The magnetization curve of the spin-(½, ½, 5/2, ½, ½) Heisenberg kagome strip

Each cell n ∈ ℤ has spins aₙ, bₙ, cₙ, dₙ and fₙ of lengths ½, ½, 5/2, ½ and ½ (ħ = 1), and

H = H₀ − h Sᶻ_total, with H₀ = Σₙ [aₙ·cₙ + bₙ·cₙ + cₙ·dₙ + cₙ·fₙ − aₙ·dₙ − bₙ·fₙ + 0.5 (dₙ·aₙ₊₁ + fₙ·bₙ₊₁)].

Bound M, the ground state's Sᶻ per cell, for h ≥ 0.

Bounds on energies, M and h are rounded outwards (lower ones down, upper ones up). Widths come from the printed bounds.

Let e(h) be the ground-state energy per cell. At h = 1.2, the translates of

K = a₁·c₁ + b₁·c₁ + c₁·d₁ + c₁·f₁ − a₁·d₁ − b₁·f₁ + 0.5 d₁·a₂ + 0.5 f₁·b₂ − 1.25 aᶻ₁ + 0.05 aᶻ₂ − 1.25 bᶻ₁ + 0.05 bᶻ₂ − 1.2 cᶻ₁ − 1.2 dᶻ₁ − 1.2 fᶻ₁

add up to H. The lowest sectors of K begin at −8.102 for total Sᶻ = −½ (63 states), −8.232 for ½ (63), −8.252 for 3/2 (57) and −7.781 for 5/2 (42). So e(1.2) ≥ −8.252.

Below, L ≤ e comes in the same way from clusters of up to nine spins, with the best added operator that cancels between translates. These are separate certificates, which are not printed, and L(1.2) = −8.177 improves on the bound from K. A matrix-product state with ⟨H₀⟩ ≤ ε and magnetization m (both rounded safely) gives e ≤ U = ε − hm, rounded up. Reversing all spins shows that M ≥ 0 for h > 0. A ground state at h is a trial state at h′, so (h′ − h)M ≤ U(h) − L(h′), and the best h′ on each side gives the last column. A cluster certificate proves M = 4.5 for h > 4.792.

h | ε | m | U | L | proved M
0 | −7.5788 | 0 | −7.5788 | −7.618 | within ±0.39
0.4 | −7.5085 | 0.5 | −7.7085 | −7.734 | 0.22 to 0.57
0.8 | −7.5085 | 0.5 | −7.9085 | −7.934 | 0.43 to 0.68
1.2 | −7.3123 | 0.6673 | −8.113 | −8.177 | 0.47 to 1.12
1.6 | −6.5901 | 1.1893 | −8.4929 | −8.561 | 0.78 to 1.54
2 | −6.0587 | 1.5 | −9.0587 | −9.108 | 1.24 to 1.76
2.4 | −5.3454 | 1.8106 | −9.6908 | −9.76 | 1.45 to 2.21
2.8 | −4.0045 | 2.3254 | −10.5156 | −10.573 | 1.88 to 2.60
3.2 | −3.5081 | 2.5 | −11.5081 | −11.552 | 2.33 to 2.82
3.6 | −1.8831 | 2.9713 | −12.5797 | −12.635 | 2.56 to 3.35
4 | 0.1036 | 3.5 | −13.8964 | −13.918 | 3.15 to 3.58
4.4 | 0.1036 | 3.5 | −15.2964 | −15.326 | 3.44 to 3.89
4.8 | 4.75 | 4.5 | −16.85 | −16.85 | 4.5

The trial energy −7.5085 − 0.5h exceeds L(0) by at most 0.11 and L(1.2) by at most 0.0685, so 0.5 − 0.11/h ≤ M ≤ 0.5 + 0.0685/(1.2 − h) in between. For 0.5 ≤ h ≤ 0.7, this keeps M within 0.28 to 0.64, where 1/2 is 1/9 of saturation. The trial state at h = 0.4 has, averaged over n, ⟨aᶻₙ⟩ = −0.123, ⟨bᶻₙ⟩ = −0.123, ⟨cᶻₙ⟩ = 0.991, ⟨dᶻₙ⟩ = −0.123, ⟨fᶻₙ⟩ = −0.123, ⟨aₙ·cₙ⟩ = −1.741, ⟨bₙ·cₙ⟩ = −1.741, ⟨cₙ·dₙ⟩ = −1.741, ⟨cₙ·fₙ⟩ = −1.741, ⟨aₙ·dₙ⟩ = 0.249, ⟨bₙ·fₙ⟩ = 0.249, ⟨dₙ·aₙ₊₁⟩ = −0.047 and ⟨fₙ·bₙ₊₁⟩ = −0.047.

The trial energy 0.1036 − 3.5h exceeds L(4) by at most 0.0216 and L(4.4) by at most 0.0296, so 3.5 − 0.0216/(h − 4) ≤ M ≤ 3.5 + 0.0296/(4.4 − h) in between. For 4.1 ≤ h ≤ 4.3, this keeps M within 3.28 to 3.80, where 7/2 is 7/9 of saturation. The trial state at h = 4 has, averaged over n, ⟨aᶻₙ⟩ = 0.354, ⟨bᶻₙ⟩ = 0.354, ⟨cᶻₙ⟩ = 2.085, ⟨dᶻₙ⟩ = 0.354, ⟨fᶻₙ⟩ = 0.354, ⟨aₙ·cₙ⟩ = 0.132, ⟨bₙ·cₙ⟩ = 0.132, ⟨cₙ·dₙ⟩ = 0.132, ⟨cₙ·fₙ⟩ = 0.132, ⟨aₙ·dₙ⟩ = 0.249, ⟨bₙ·fₙ⟩ = 0.249, ⟨dₙ·aₙ₊₁⟩ = 0.074 and ⟨fₙ·bₙ₊₁⟩ = 0.074.

At h = 0.8, the rows 0.4 and 1.2 give (−7.734 + 7.9085)/0.4 ≤ M ≤ (−7.9085 + 8.177)/0.4. That interval depends on the cluster (a run of sites in the order a₁, b₁, c₁, d₁, f₁, a₂, …) as follows. The row a₁…b₂ beats the −8.252 of K on the same cluster, because K has only simple weights and no other added operator.

best of up to three clusters of each length, by the sum of both L | L(0.4) | L(1.2) | M(0.8) | width, as a part of saturation | time
a₁…b₂ | −7.752 | −8.21 | 0.39 to 0.76 | 8.2% | 0.4 s
d₁…a₃ | −7.741 | −8.186 | 0.41 to 0.70 | 6.4% | 1 s
first table (up to 9 spins) | −7.734 | −8.177 | 0.43 to 0.68 | 5.6% | 9 s

The rounded table can't prove an exactly flat plateau, but it limits how wide one can be. A state of magnetization M has ⟨H₀⟩ ≥ L + hM for every row of the first table. To be a ground state it must lie at or below every trial energy, which is possible only between the fields listed here for chosen values of M.

M | ⟨H₀⟩ ≥ | lowest h | highest h
1/2 | −7.534 | (−7.534 + 7.5788)/0.5 ≥ 0.08 | (−7.3123 + 7.534)/(0.6673 − 0.5) ≤ 1.33
3/2 | −6.108 | (−6.108 + 6.5901)/(1.5 − 1.1893) ≥ 1.55 | (−5.3454 + 6.108)/(1.8106 − 1.5) ≤ 2.46
5/2 | −3.552 | (−3.552 + 5.3454)/(2.5 − 1.8106) ≥ 2.60 | (−1.8831 + 3.552)/(2.9713 − 2.5) ≤ 3.55
7/2 | 0.082 | (0.082 + 1.8831)/(3.5 − 2.9713) ≥ 3.71 | (4.75 − 0.082)/(4.5 − 3.5) ≤ 4.67